Two-electron density-matrix bounds for HSeSeH, (10e, 8o)

The model geometry is C2, with these bond lengths in Å: Se1–Se2 2.33; Se1–H1, Se2–H2 1.48. Angle: H1–Se1–Se2 97°. Dihedral: H1–Se1–Se2–H2 −90°. H is the Coulomb Hamiltonian of 10 electrons in the 8 natural orbitals of a ¹A CASSCF/def2-SVP solution, with 30 inner orbitals (15 a, 15 b) kept full. This finite model is defined by its integrals in double precision, and its lower bounds say nothing about the continuum.

Orbitals (C2 labels; main atomic weights):
1 (a): mainly s; Se 4s 87%, Se 4p 8%
2 (b): mainly s; Se 4s 84%, Se 4p 10%
3 (b): σ(Se–H); Se 4p 57%, H 1s 42%
4 (a): σ(Se–H); Se 4p 57%, H 1s 41%
5 (a): σ(Se1–Se2); Se 4p 96%
6 (b): σ*(Se1–Se2); Se 4p 90%
7 (a): σ*(Se–H); H 1s 48%, Se 4p 41%
8 (b): σ*(Se–H); H 1s 47%, Se 4p 40%

The determinant Φ with occupations |22222000⟩ lies at −4800.2611 hartree. E is H's lowest singlet eigenvalue, in millihartree (mEh) from there, and −E will be called the correlation energy. How closely does each positivity condition bound E, and what does it forbid?

Energy bounds are rounded outwards (lower ones down, upper ones up). The gaps and percentages that follow come from the printed numbers, and are rounded down where marked ≥.

⟨H⟩ is linear in the one- and two-electron density matrices (the moments), so its minimum under conditions that every state obeys is a lower bound, here certified in interval arithmetic. The minimizing moments are called the optimum. With annihilators a, occupations n = a†a and their total N, ⟨B†B⟩ ≥ 0 for any linear combination B of monomials aa (D), a†a† (Q) or a†a (G). For aaa (T1) or a†aa (T2), the three-electron terms cancel in ⟨B†B + BB†⟩ ≥ 0. The moments are spin-invariant, and obey the sum rules ⟨X(N − 10)⟩ = ⟨XS_z⟩ = 0 for X = 1 or a†a. So the 10 electrons form 15 singlet and 30 triplet pairs, and the 6 holes 6 and 9. The 580 distinct moments fill blocks of these sizes.
operators | A | B
D, Q, spin 0 | 20 | 16
D, Q, spin 1 | 12 | 16
G, spin 0 | 32 | 32
G, spin 1 | 32 | 32
T1, spin 1/2 | 84 | 84
T1, spin 3/2 | 28 | 28
T2, spin 1/2 | 256 | 256
T2, spin 3/2 | 112 | 112

H couples Φ by V = 93 mEh to a function with occupations |22220200⟩ that lies Δ = 711 above it, so those two alone reach about Δ/2 − √(V² + Δ²/4) = −12. Full CI (600 ¹A functions) gives a state Ψ with the leading weights |22222000⟩ 0.949, |22220200⟩ 0.016, |22112011⟩ 0.012, |22202020⟩ 0.0036, |22022020⟩ 0.0033, |22022002⟩ 0.0030 and occupations 1.997, 1.996, 1.971, 1.970, 1.962, 0.043, 0.031, 0.030. Ψ proves E ≤ −54.8993 and is numerically exact, so a lower bound's gap to that is its own slack. Among cheaper upper bounds, CISD (72 functions) gives −53.06, CISDT (236 functions) gives −53.18 and CISDTQ (461 functions) gives −54.8822.

In the ladder, Pauli caps each spin orbital at one electron. An eigenvalue is the least value of a condition's mean square over B with coefficients of norm 1, and the last column has those below −10⁻⁵ of the next two conditions, at each optimum.
conditions | E ≥ | gap | gap over −E | seconds | eigenvalues
D | −6819 | 6764.1007 | 12321% | 0.3 | Q −4.0, G −20
D+Pauli | −3947 | 3892.1007 | 7090% | 0.3 | Q −1.0, G −7.1
DQ | −127.2 | 72.3007 | 132% | 0.3 | G −0.61, T1 −0.28
DG | −72.23 | 17.3307 | 32% | 0.5 | Q −0.045, T1 −0.032
DQG | −58.39 | 3.4907 | 6.4% | 0.6 | T1 −0.0027, T2 −0.0093
DQG+T1 | −56.724 | 1.8247 | 3.3% | 1.2 | T2 −0.0035
DQG+T2 | −54.9326 | 0.0333 | 0.061% | 8.1 | –
DQG+T1+T2 | −54.9312 | 0.0319 | 0.058% | 8.7 | –

D alone lets orbital 2 [mainly s] hold 3.98 electrons, and Pauli closes 42% of the D gap.

The D+Pauli optimum violates Q, for example on orbitals 1 [mainly s] and 4 [σ(Se–H)]. For B = a†₁↑a†₄↑, B†B = (1−n₁↑)(1−n₄↑) = 1 − n₁↑ − n₄↑ + n₁↑n₄↑ has the rounded mean 0.000 in Ψ, but −0.959 in that optimum. In all, Q closes 98% of the D+Pauli gap. Imposing this inequality alone gives E ≥ −3924, or 0.6% of the gain from Q. All of Q on these 2 orbitals gives E ≥ −3921, or 0.7% of that gain.

The DQ optimum violates G, for example on orbitals 3, 4 [σ(Se–H)]. Take B₁ = a†₃↑a₄↑ and B₂ = a†₄↓a₃↓.
rounded mean of | Ψ | DQ
B₁†B₁ = (1−n₃↑)n₄↑ = n₄↑ − n₃↑n₄↑ | 0.014 | −0.006
B₂†B₂ = n₃↓(1−n₄↓) = n₃↓ − n₃↓n₄↓ | 0.015 | −0.007
B₁†B₂ = a†₄↑a₃↑a†₄↓a₃↓ = a†₄↑a†₄↓a₃↓a₃↑ | 0.007 | −0.201
The last column's −0.007 for B₂ is already impossible, and the cross term makes it worse. For B = B₁ + B₂, ⟨B†B⟩ = −0.006 − 0.007 − 2×0.201 = −0.415, against 0.043 in Ψ. In all, G closes 95% of the DQ gap. Imposing this 2×2 block alone gives E ≥ −126.3, or 1.3% of the gain from G. All of G on these 2 orbitals gives E ≥ −126.0, or 1.7% of that gain.

The DG optimum violates Q, for example on orbitals 2 [mainly s], 5 [σ(Se1–Se2)] and 6 [σ*(Se1–Se2)]. Take B₁ = a†₆↑a†₆↓, B₂ = a†₅↑a†₅↓ and B₃ = a†₂↑a†₂↓.
rounded mean of | Ψ | DG
B₁†B₁ = (1−n₆↑)(1−n₆↓) = 1 − n₆↑ − n₆↓ + n₆↑n₆↓ | 0.975 | 0.962
B₂†B₂ = (1−n₅↑)(1−n₅↓) = 1 − n₅↑ − n₅↓ + n₅↑n₅↓ | 0.018 | 0.020
B₃†B₃ = (1−n₂↑)(1−n₂↓) = 1 − n₂↑ − n₂↓ + n₂↑n₂↓ | 0.001 | 0.004
B₁†B₂ = a₆↓a₆↑a†₅↑a†₅↓ = a†₅↑a†₅↓a₆↓a₆↑ | −0.125 | −0.143
B₁†B₃ = a₆↓a₆↑a†₂↑a†₂↓ = a†₂↑a†₂↓a₆↓a₆↑ | −0.033 | −0.077
B₂†B₃ = a₅↓a₅↑a†₂↑a†₂↓ = a†₂↑a†₂↓a₅↓a₅↑ | 0.005 | −0.002
For B = B₁ + 3B₂ + 3B₃, the last column gives ⟨B†B⟩ = 0.962 + 9×0.020 + 9×0.004 − 6×0.143 − 6×0.077 − 18×0.002 = −0.178, against 0.288 in Ψ. In all, Q closes 80% of the DG gap. Imposing this 3×3 block alone gives E ≥ −71.00, or 8.9% of the gain from Q. All of Q on these 3 orbitals gives E ≥ −70.72, or 11% of that gain.

The DQG optimum violates T1, for example on orbitals 3, 4 [σ(Se–H)], 5 [σ(Se1–Se2)] and 7, 8 [σ*(Se–H)]. Take B₁ = a₈↑a₅↓a₄↑, B₂ = a₇↑a₅↓a₃↑ and B₃ = a₇↓a₄↑a₃↑ (braces are anticommutators).
rounded mean of | Ψ | DQG
{B₁†, B₁} = n₄↑n₅↓n₈↑ + (1−n₄↑)(1−n₅↓)(1−n₈↑) = 1 − n₄↑ − n₅↓ − n₈↑ + n₄↑n₅↓ + n₄↑n₈↑ + n₅↓n₈↑ | 0.00745 | 0.00551
{B₂†, B₂} = n₃↑n₅↓n₇↑ + (1−n₃↑)(1−n₅↓)(1−n₇↑) | 0.00827 | 0.00485
{B₃†, B₃} = n₃↑n₄↑n₇↓ + (1−n₃↑)(1−n₄↑)(1−n₇↓) | 0.00125 | 0.00020
{B₁†, B₂} = [n₅↓ + (1−n₅↓)]a†₄↑a†₈↑a₇↑a₃↑ = a†₄↑a†₈↑a₇↑a₃↑ | 0.00697 | 0.00452
{B₁†, B₃} = −[n₄↑ + (1−n₄↑)]a†₅↓a†₈↑a₇↓a₃↑ = −a†₅↓a†₈↑a₇↓a₃↑ | −0.00006 | 0.00045
{B₂†, B₃} = [n₃↑ + (1−n₃↑)]a†₅↓a†₇↑a₇↓a₄↑ = a†₅↓a†₇↑a₇↓a₄↑ | −0.00007 | −0.00102
For B = B₁ − B₂ − B₃, the last column gives ⟨B†B + BB†⟩ = 0.00551 + 0.00485 + 0.00020 − 2×0.00452 − 2×0.00045 − 2×0.00102 = −0.00142, against 0.00301 in Ψ. In all, T1 closes 48% of the DQG gap. Imposing this 3×3 block alone gains next to nothing. All of T1 on these 5 orbitals gives E ≥ −58.31, or 4.8% of the gain from T1.

The DQG optimum violates T2, for example on orbitals 6 [σ*(Se1–Se2)] and 7, 8 [σ*(Se–H)]. Take B₁ = a†₈↓a₇↑a₆↑ and B₂ = a†₇↓a₈↑a₆↑.
rounded mean of | Ψ | DQG
{B₁†, B₁} = n₆↑n₇↑(1−n₈↓) + (1−n₆↑)(1−n₇↑)n₈↓ = n₈↓ + n₆↑n₇↑ − n₆↑n₈↓ − n₇↑n₈↓ | 0.0065 | 0.0048
{B₂†, B₂} = n₆↑(1−n₇↓)n₈↑ + (1−n₆↑)n₇↓(1−n₈↑) | 0.0075 | 0.0029
{B₁†, B₂} = −[n₆↑ + (1−n₆↑)]a†₇↑a†₇↓a₈↓a₈↑ = −a†₇↑a†₇↓a₈↓a₈↑ | −0.0067 | −0.0044
In the last column the cross term's size exceeds the Cauchy–Schwarz limit √(0.0048×0.0029) = 0.0037. For B = B₁ + B₂, ⟨B†B + BB†⟩ = 0.0048 + 0.0029 − 2×0.0044 = −0.0011, against 0.0006 in Ψ. In all, T2 closes 99.0% of the DQG gap. Imposing this 2×2 block alone gains next to nothing. All of T2 on these 3 orbitals gives E ≥ −58.34, or 1.4% of the gain from T2.

T2 closes 98% of the DQG+T1 gap. Its eigenvalue −0.0035 at that optimum belongs to B = 0.34 a†₇↑a₈↑a₄↑ + 0.34 a†₇↓a₈↓a₄↑ + 0.32 a†₈↓a₇↓a₄↑ + 0.31 a†₈↑a₇↑a₄↑ − 0.26 a†₄↓a₄↑a₃↓ + …

The optima's moments, here and above, are uncertified. In this selection, n with no arrow counts both spins, and S is an orbital's spin.
rounded mean of | Ψ | DQG+T1+T2 | DQG+T1 | DQG | DQ
n₁ | 1.997 | 1.997 | 1.996 | 1.996 | 1.991
n₂ | 1.996 | 1.996 | 1.995 | 1.994 | 1.974
n₃ | 1.971 | 1.971 | 1.970 | 1.969 | 1.687
n₄ | 1.970 | 1.970 | 1.970 | 1.969 | 1.687
n₅ | 1.962 | 1.962 | 1.960 | 1.960 | 1.846
n₆ | 0.043 | 0.043 | 0.046 | 0.049 | 0.209
n₇ | 0.031 | 0.031 | 0.032 | 0.033 | 0.313
n₈ | 0.030 | 0.030 | 0.031 | 0.030 | 0.295
a†₆↑a†₆↓a₅↓a₅↑ | −0.125 | −0.125 | −0.126 | −0.127 | −0.285
a†₇↑a†₇↓a₄↓a₄↑ | −0.060 | −0.060 | −0.062 | −0.063 | −0.412
a†₇↑a†₇↓a₃↓a₃↑ | −0.058 | −0.058 | −0.057 | −0.059 | 0.258
S₃·S₄ | −0.010 | −0.010 | −0.008 | −0.006 | 0.097
S₇·S₈ | −0.010 | −0.010 | −0.007 | −0.005 | 0.076

So −54.9312 ≤ E ≤ −54.8993. CISD provably holds at least 53.06/58.39 ≥ 90.8% of the correlation energy by DQG, and 53.06/54.9312 ≥ 96.5% by DQG+T1+T2.